Squares of spin sums for a Heisenberg magnet on two triangles that share a side

Site i has spin sᵢ and spin vector Sᵢ (ħ = 1). Enclose the lowest eigenvalue E₀ of
  (a) H = S₁·S₂ + S₁·S₃ + 2S₂·S₃ + S₂·S₄ + S₃·S₄, with all spins 5/2
  (b) H = S₁·S₂ + S₁·S₃ + S₂·S₃ + S₂·S₄ + S₃·S₄, with all spins 2
  (c) H = 3S₁·S₂ + 3S₁·S₃ + S₂·S₃ + 3S₂·S₄ + 3S₃·S₄, with all spins 2
  (d) H = 4S₁·S₂ + 5S₁·S₃ + 5S₂·S₃ + 4S₂·S₄ + 5S₃·S₄, with all spins 1

Bounds are rounded outwards (lower ones down, upper ones up). Percentages come from the rounded numbers as printed, and those for product states are rounded up.

(a) Each Sᵢ² is a number, so any diagonal may be added to the matrix of couplings. The diagonal (1, 2, 2, 1) makes it positive semidefinite:
  2H + S₁² + 2S₂² + 2S₃² + S₄² = (S₁ + S₂ + S₃)² + (S₂ + S₃ + S₄)².
So E₀ ≥ −[35/4 + 2·(35/4) + 2·(35/4) + 35/4]/2 = −105/4 = −26.25. Not every square can vanish:
  (S₁ + S₂ + S₃)² ≥ 3/4, as its spin is at least 1/2.
  (S₂ + S₃ + S₄)² ≥ 3/4, as its spin is at least 1/2.
This adds [3/4 + 3/4]/2, and E₀ ≥ −51/2 = −25.5.

For an upper bound, take coherent spins in a plane, with sites 1 to 4 at 0°, 240°, 120°, 0°. Each bond gives its coupling times sᵢsⱼ times a cosine. Leaving out any zeros, ⟨H⟩ = (25/4)·(−1/2) + (25/4)·(−1/2) + (25/2)·(−1/2) + (25/4)·(−1/2) + (25/4)·(−1/2) = −75/4 = −18.75. For classical vectors of lengths sᵢ the same identity gives H ≥ −75/4, so this is a classical ground state.

Hence −25.5 ≤ E₀ ≤ −18.75, a gap of 36% of the trial energy's depth below the spectrum's mean (at 0). Numerically (uncertified) E₀ ≈ −23.5000, so the upper bound has 70% of the slack.

(b) The diagonal (2, 1, 1, 2) makes the couplings positive semidefinite:
  2H + 2S₁² + S₂² + S₃² + 2S₄² = (1/2)(2S₁ + S₂ + S₃)² + (1/2)(S₂ + S₃ + 2S₄)².
So E₀ ≥ −[2·6 + 6 + 6 + 2·6]/2 = −18. Also
  (2S₁ + S₂ + S₃)² ≥ 4. With A = S₁ and B = S₂ + S₃ it equals 2(A + B)² + 2A² − B², which is least when A + B, A and B have the spins 1, 2 and 3.
  (S₂ + S₃ + 2S₄)² ≥ 4. With A = S₂ + S₃ and B = S₄ it equals 2(A + B)² − A² + 2B², which is least when the spins are 1, 3 and 2.
This adds [(1/2)·4 + (1/2)·4]/2, and E₀ ≥ −16.

For an upper bound, take coherent spins in a plane, with sites 1 to 4 at 0°, 180°, 180°, 0°. Then ⟨H⟩ = 4·(−1) + 4·(−1) + 4 + 4·(−1) + 4·(−1) = −12. For classical vectors the same identity gives H ≥ −12, so this is a classical ground state.

To do better, take the state with
  S₁ + S₄ (spin 4) and S₂ + S₃ (spin 4) coupled to spin 0, with scalar product −20
In a group of sites at its largest spin p, Sᵢ acts as sᵢ/p times the group's spin, and an inner bond gives sᵢsⱼ. This gives ⟨H⟩ = −5 − 5 + 4 − 5 − 5 = −16. The bounds meet, so E₀ = −16.

(c) The diagonal (6, 5, 5, 6) makes the couplings positive semidefinite:
  2H + 6S₁² + 5S₂² + 5S₃² + 6S₄² = (3/2)(2S₁ + S₂ + S₃)² + (3/2)(S₂ + S₃ + 2S₄)² + 2(S₂ − S₃)².
So E₀ ≥ −[6·6 + 5·6 + 5·6 + 6·6]/2 = −66. Also
  (2S₁ + S₂ + S₃)² ≥ 4. With A = S₁ and B = S₂ + S₃ it equals 2(A + B)² + 2A² − B², which is least when the spins are 1, 2 and 3.
  (S₂ + S₃ + 2S₄)² ≥ 4. With A = S₂ + S₃ and B = S₄ it equals 2(A + B)² − A² + 2B², which is least when the spins are 1, 3 and 2.
  (S₂ − S₃)² ≥ 4. With A = S₂ and B = S₃ it equals −(A + B)² + 2A² + 2B², which is least when the spins are 4, 2 and 2.
This adds [(3/2)·4 + (3/2)·4 + 2·4]/2, and E₀ ≥ −56.

For an upper bound, take coherent spins in a plane, with sites 1 to 4 at 0°, 180°, 180°, 0°. Then ⟨H⟩ = 12·(−1) + 12·(−1) + 4 + 12·(−1) + 12·(−1) = −44. For classical vectors the same identity gives H ≥ −44, so this is a classical ground state.

To do better, take the state with
  S₁ + S₄ (spin 4) and S₂ + S₃ (spin 4) coupled to spin 0, with scalar product −20
This gives ⟨H⟩ = 3·(−5) + 3·(−5) + 4 + 3·(−5) + 3·(−5) = −56. The bounds meet, so E₀ = −56.

(d) The diagonal (8, 4, 13/2, 8) makes the couplings positive semidefinite:
  2H + 8S₁² + 4S₂² + (13/2)S₃² + 8S₄² = (1/8)(8S₁ + 4S₂ + 5S₃)² + (1/8)(4S₂ + 5S₃ + 8S₄)² + (1/4)S₃².
So E₀ ≥ −[8·2 + 4·2 + (13/2)·2 + 8·2]/2 = −53/2 = −26.5. Also
  S₃² ≥ 2, as its spin is at least 1.
This adds [(1/4)·2]/2, and E₀ ≥ −105/4 = −26.25.

For an upper bound, take coherent spins in a plane, with sites 1 to 4 at 0°, 210°, 150°, 0°. Then ⟨H⟩ = 4·(−√3/2) + 5·(−√3/2) + 5·(1/2) + 4·(−√3/2) + 5·(−√3/2) = 5/2 − 9√3 ≤ −13.0884. For classical vectors the same identity gives H ≥ −53/4, so no product state is more than 1.3% deeper.

To do better, take the state with
  S₁ + S₄ (spin 2) and S₂ + S₃ (spin 2) coupled to spin 0, with scalar product −6
This gives ⟨H⟩ = 4·(−3/2) + 5·(−3/2) + 5 + 4·(−3/2) + 5·(−3/2) = −22.

Hence −26.25 ≤ E₀ ≤ −22, a gap of 19% of the trial energy's depth below the spectrum's mean (at 0). Numerically E₀ ≈ −22.0000, so the lower bound has all of the slack.